Cutting benzo[a]tetracene into fragments: lower bounds in the extended Hubbard model

The molecule is C₂₂H₁₄, with the SMILES c1ccc2cc3cc4c(ccc5ccccc54)cc3cc2c1. Its 22 carbons, numbered in that order, have one π orbital each, and the 26 bonds are 1–2–…–17, 18–19–20–21–22, 1–22, 4–21, 6–19, 8–17, 9–18 and 12–17. The Hamiltonian is H = −t Σ hᵢⱼ + U Σ nᵢ↑nᵢ↓ + V Σ (nᵢ − 1)(nⱼ − 1), where hᵢⱼ = Σσ (c†ᵢσ cⱼσ + h.c.) hops along a bond. Here t = 1, U = 4 and V = 1.5 on the bonds, so energies are in units of t.

We bound E₀, the lowest energy of this finite lattice model with 22 π electrons, using interacting pieces of at most six atoms.

Bounds are rounded outwards (lower ones down, upper ones up). Gaps and percentages come from the printed numbers.

From above, the best determinant found, which breaks spin symmetry with |n↑ − n↓| up to 0.60, gives −16.417 and a matrix-product state of bond dimension 300 gives E₀ ≤ −18.842, with a hopping energy of −28.0. For a lower bound, put xᵢ = nᵢ − 1 and qᵢ = xᵢ²/2. Since Σxᵢ = 0, the on-site terms equal 4Σqᵢ. If H is cut into pieces, E₀ is at least the sum of their lowest eigenvalues, each taken over all electron numbers N and spins S (Anderson's bound).

Start with the stars (an atom and its neighbours). Each term is shared equally among those of the 22 pieces that contain it. Like pieces share a row.

piece | how many | N, S | energy ≥
−(1/2)(h₁₂ + h₂₃) + (4/3)(q₁ + q₂ + q₃) + (3/4)(x₁x₂ + x₂x₃) | 4 | 3, 1/2 | −1.0521
−(1/2)(h₁,₂₂ + h₂₁,₂₂) + (4/3)(q₁ + q₂₂) + q₂₁ + (3/4)(x₁x₂₂ + x₂₁x₂₂) | 6 | 3, 1/2 | −1.0959
−(1/2)(h₃₄ + h₄₅ + h₄,₂₁) + (4/3)(q₃ + q₅) + q₄ + q₂₁ + (3/4)(x₃x₄ + x₄x₅ + x₄x₂₁) | 6 | 4, 1 | −1.4255
−(1/2)(h₄₅ + h₅₆) + q₄ + q₆ + (4/3)q₅ + (3/4)(x₄x₅ + x₅x₆) | 4 | 3, 1/2 | −1.1369
−(1/2)(h₇₈ + h₈₉ + h₈,₁₇) + (4/3)q₇ + q₈ + q₉ + q₁₇ + (3/4)(x₇x₈ + x₈x₉ + x₈x₁₇) | 2 | 4, 1 | −1.4595

So E₀ ≥ −4×1.0521 − 6×1.0959 − 6×1.4255 − 4×1.1369 − 2×1.4595 = −26.8034. The pieces' ground states disagree: ⟨h₁₆,₁₇⟩ is 1.03 in {8, 12, 16, 17} but 1.45 in {15, 16, 17} (the trial state has 1.08), and ⟨q₇⟩ is 0.088 in {7, 8, 9, 17} but 0.220 in {6, 7, 8} (the trial state has 0.167). Moving a little of a term to the piece where it contributes the higher energy raises the sum.

The next table tunes the shares, then adds a free-electron piece that spans the whole graph (its minimum is −Σ|one-electron levels|), and then lets overlapping pieces trade terms Sᵢ·Sⱼ, xᵢxⱼ and longer hops that cancel in the sum.

pieces | how many | atoms in each | equal | tuned | free piece | trades | gap/hopping energy | seconds
bonds | 26 | 2 | −49.65 | −49.57 | −29.99 | −29.99 | 40% | 5.3
stars | 22 | 3–4 | −26.81 | −22.84 | −22.81 | −22.73 | 14% | 8.0
connected triples | 38 | 3 | −30.37 | −27.06 | −24.74 | −24.52 | 20% | 12
hexagons | 5 | 6 | −24.83 | −24.70 | −23.19 | −22.92 | 15% | 13
connected sets of four | 63 | 4 | −30.55 | −22.68 | −22.66 | −21.67 | 10% | 150
bonds with all their neighbours | 26 | 4–6 | −26.70 | −22.13 | −22.12 | −20.77 | 6.9% | 91

For the bonds with all their neighbours, the three steps remove 58%, 0.1% and 17% of the equal shares' gap. The stars end above the hexagons, although the latter have up to six atoms.

Here is a whole certificate on the hexagons, with the shares from the column “free piece” rounded. A piece's slack is its mean in the trial state less its bound.

piece | copies | N, S | energy ≥ | slack
−h₁₂ − 0.9(h₁,₂₂ + h₂₃) − 0.5(h₃₄ + h₂₁,₂₂) − 0.1h₄,₂₁ + 4(q₁ + q₂ + q₃ + q₂₂) + 2.3(q₄ + q₂₁) + 1.5(x₁x₂ + x₁x₂₂ + x₂x₃ + x₃x₄ + x₂₁x₂₂) + 1.2x₄x₂₁ | 1 | 6, 0 | −2.869 | 0.494
−0.4(h₄₅ + h₂₀,₂₁) − 0.2(h₄,₂₁ + h₆,₁₉) − 0.5(h₅₆ + h₁₉,₂₀) + 1.7(q₄ + q₂₁) + 4(q₅ + q₂₀) + 2.1q₆ + 2q₁₉ + 1.5(x₄x₅ + x₅x₆ + x₁₉x₂₀ + x₂₀x₂₁) + 0.3x₄x₂₁ + 0.8x₆x₁₉ | 1 | 6, 0 | −1.492 | 0.769
−0.5(h₆₇ + h₉,₁₈ + h₁₈,₁₉) − 0.2(h₆,₁₉ + h₈₉) − 0.4h₇₈ + 1.9q₆ + 4(q₇ + q₁₈) + 2.4q₈ + 2(q₉ + q₁₉) + 1.5(x₆x₇ + x₇x₈ + x₉x₁₈ + x₁₈x₁₉) + 0.7x₆x₁₉ + 0.9x₈x₉ | 1 | 6, 0 | −1.573 | 0.799
−0.2h₈₉ − 0.6h₉,₁₀ − 0.9h₁₀,₁₁ − 0.5h₁₁,₁₂ − 0.3h₁₂,₁₇ + 1.6q₈ + 2q₉ + 4(q₁₀ + q₁₁) + 1.8q₁₂ + 1.7q₁₇ + 0.6x₈x₉ + 1.5(x₈x₁₇ + x₉x₁₀ + x₁₀x₁₁ + x₁₁x₁₂) + 0.2x₁₂x₁₇ | 1 | 6, 0 | −1.779 | 0.724
−0.5h₁₂,₁₃ − 0.1h₁₂,₁₇ − (h₁₃,₁₄ + h₁₄,₁₅) − 0.9h₁₅,₁₆ − 0.4h₁₆,₁₇ + 2.2q₁₂ + 4(q₁₃ + q₁₄ + q₁₅ + q₁₆) + 2.3q₁₇ + 1.5(x₁₂x₁₃ + x₁₃x₁₄ + x₁₄x₁₅ + x₁₅x₁₆ + x₁₆x₁₇) + 1.3x₁₂x₁₇ | 1 | 6, 0 | −2.891 | 0.307
−0.1(h₁,₂₂ + h₂₃ + h₁₀,₁₁ + h₁₅,₁₆) − 0.5(h₃₄ + h₅₆ + h₆₇ + h₉,₁₈ + h₁₁,₁₂ + h₁₂,₁₃ + h₁₈,₁₉ + h₁₉,₂₀ + h₂₁,₂₂) − 0.6(h₄₅ + h₆,₁₉ + h₇₈ + h₈₉ + h₁₂,₁₇ + h₁₆,₁₇ + h₂₀,₂₁) − 0.7h₄,₂₁ − h₈,₁₇ − 0.4h₉,₁₀ | 1 | free | −12.675 | 1.345

So E₀ ≥ −2.869 − 1.492 − 1.573 − 1.779 − 2.891 − 12.675 = −23.279. The slacks add up to 4.438, which is this certificate's gap up to rounding, and 30% of that lies in the free piece. The best entry in the table of all the cuts gives −20.77 ≤ E₀ ≤ −18.842.